Bounds without integrals for a well between two plateaus

(a) A particle on the line has H = −d²/dx² + V with V = 20 tanh⁴x − tanh²x − (1/2) tanh x (ħ²/2m = 1). E₀ is its lowest energy. Enclose E₀ between the extremes of local energies.
(b) As in (a), with V = 36 tanh⁴x − tanh²x − (1/2) tanh x.

Bounds are rounded outwards (lower ones down, upper ones up). Gaps and percentages come from the rounded numbers as printed.

(a) Put t = tanh x ∈ (−1, 1), so that t′ = 1 − t² and V = 20t⁴ − t² − t/2, which tends to 39/2 on the left and 37/2 on the right.

The positive function φ = exp(−∫W dx) has the local energy U = Hφ/φ = V + W′ − W². Barta's inequality gives E₀ ≥ inf U. If φ has finite energy, its energy is an average of U, so E₀ ≤ sup U too.

With W = bt³ + at, U = −b²t⁶ + (−2ab − 3b + 20)t⁴ + (−a² − a + 3b − 1)t² − t/2 + a, and inf U is largest near a = 1.97 and b = 2.12. For W = 2t³ + 2t,
  W′ = −6t⁴ + 4t² + 2 and W² = 4t⁶ + 8t⁴ + 4t²
  U = −4t⁶ + 6t⁴ − t² − t/2 + 2
  U − 44/25 = −4t⁶ + 6t⁴ − t² − t/2 + 6/25 = (t − 2/5)²[(t + 2/5)²[4(t + 1)(1 − t) + 18/25] + 383/625] + (66/3125 − 61t/6250) ≥ 0
so E₀ ≥ 44/25 = 1.76.

The same form can make sup U small instead. For W = 2t³ + 9t/4,
  W′ = −6t⁴ + 15t²/4 + 9/4 and W² = 4t⁶ + 9t⁴ + 81t²/16
  U = −4t⁶ + 5t⁴ − 37t²/16 − t/2 + 9/4
  37/16 − U = 4t⁶ − 5t⁴ + 37t²/16 + t/2 + 1/16 = (t + 3/4)²[4(t² − 3t/4 − 1/8)² + t²/2 + 31/968] + (841/7744)(t − 17/58)² ≥ 0
so E₀ ≤ 37/16 < 2.32. Here W runs from −17/4 to 17/4, so φ decays at both ends.

With W = kt³ + bt + a, U = −k²t⁶ + (−2bk − 3k + 20)t⁴ − 2akt³ + (−b² − b + 3k − 1)t² − (2ab + 1/2)t + b − a², and inf U is largest near a = −0.106, b = 2.07 and k = 2.01. For W = 2t³ + 31t/15 − 13/120,
  W′ = −6t⁴ + 59t²/15 + 31/15 and W² = 4t⁶ + 124t⁴/15 − 13t³/30 + 961t²/225 − 403t/900 + 169/14400
  U = −4t⁶ + 86t⁴/15 + 13t³/30 − 301t²/225 − 47t/900 + 29591/14400
  U − 49/25 = (t + 2/5)²[(t − 7/20)²[(t + 1)(22/5 − 4t) + 29/240] + (1/16)(t − 11/100)² + 359/360000] + (151t/37500 + 29/4800) ≥ 0
so E₀ ≥ 49/25 = 1.96.

So 1.96 ≤ E₀ ≤ 2.32, a gap of 17% of the zero-point energy (2.17). Numerically (uncertified) E₀ ≈ 2.056. On the same scale the lower bounds 1.76 and 1.96 miss it by 14% and 4.4%, and the upper by 12%.

(b) Put t = tanh x ∈ (−1, 1), so that t′ = 1 − t² and V = 36t⁴ − t² − t/2, which tends to 71/2 on the left and 69/2 on the right.

With W = bt³ + at, U = −b²t⁶ + (−2ab − 3b + 36)t⁴ + (−a² − a + 3b − 1)t² − t/2 + a, and inf U is largest near a = 2.62 and b = 3.04. For W = 3t³ + 5t/2,
  W′ = −9t⁴ + 13t²/2 + 5/2 and W² = 9t⁶ + 15t⁴ + 25t²/4
  U = −9t⁶ + 12t⁴ − 3t²/4 − t/2 + 5/2
  U − 7/3 = −9t⁶ + 12t⁴ − 3t²/4 − t/2 + 1/6 = (t − 1/3)²[(t + 1/3)²[9(t + 1)(1 − t) + 1] + 23/204] + (25/17)(t − 13/90)² ≥ 0
so E₀ ≥ 7/3 > 2.33.

The same form can make sup U small instead. For W = 16t³/5 + 57t/20,
  W′ = −48t⁴/5 + 27t²/4 + 57/20 and W² = 256t⁶/25 + 456t⁴/25 + 3249t²/400
  U = −256t⁶/25 + 204t⁴/25 − 949t²/400 − t/2 + 57/20
  29/10 − U = (t + 3/5)²[(t + 1/10)²[(256/25)(t − 7/10)² + 404/625] + (951/12500 − 28t/625)] + t²/16 + (52t/78125 + 347/156250) ≥ 0
so E₀ ≤ 29/10 = 2.9. Here W runs from −121/20 to 121/20, so φ decays at both ends.

So 2.33 ≤ E₀ ≤ 2.90, a gap of 20% of the zero-point energy (2.79). Numerically (uncertified) E₀ ≈ 2.703. On the same scale the lower bound misses it by 13%, and the upper by 7.1%.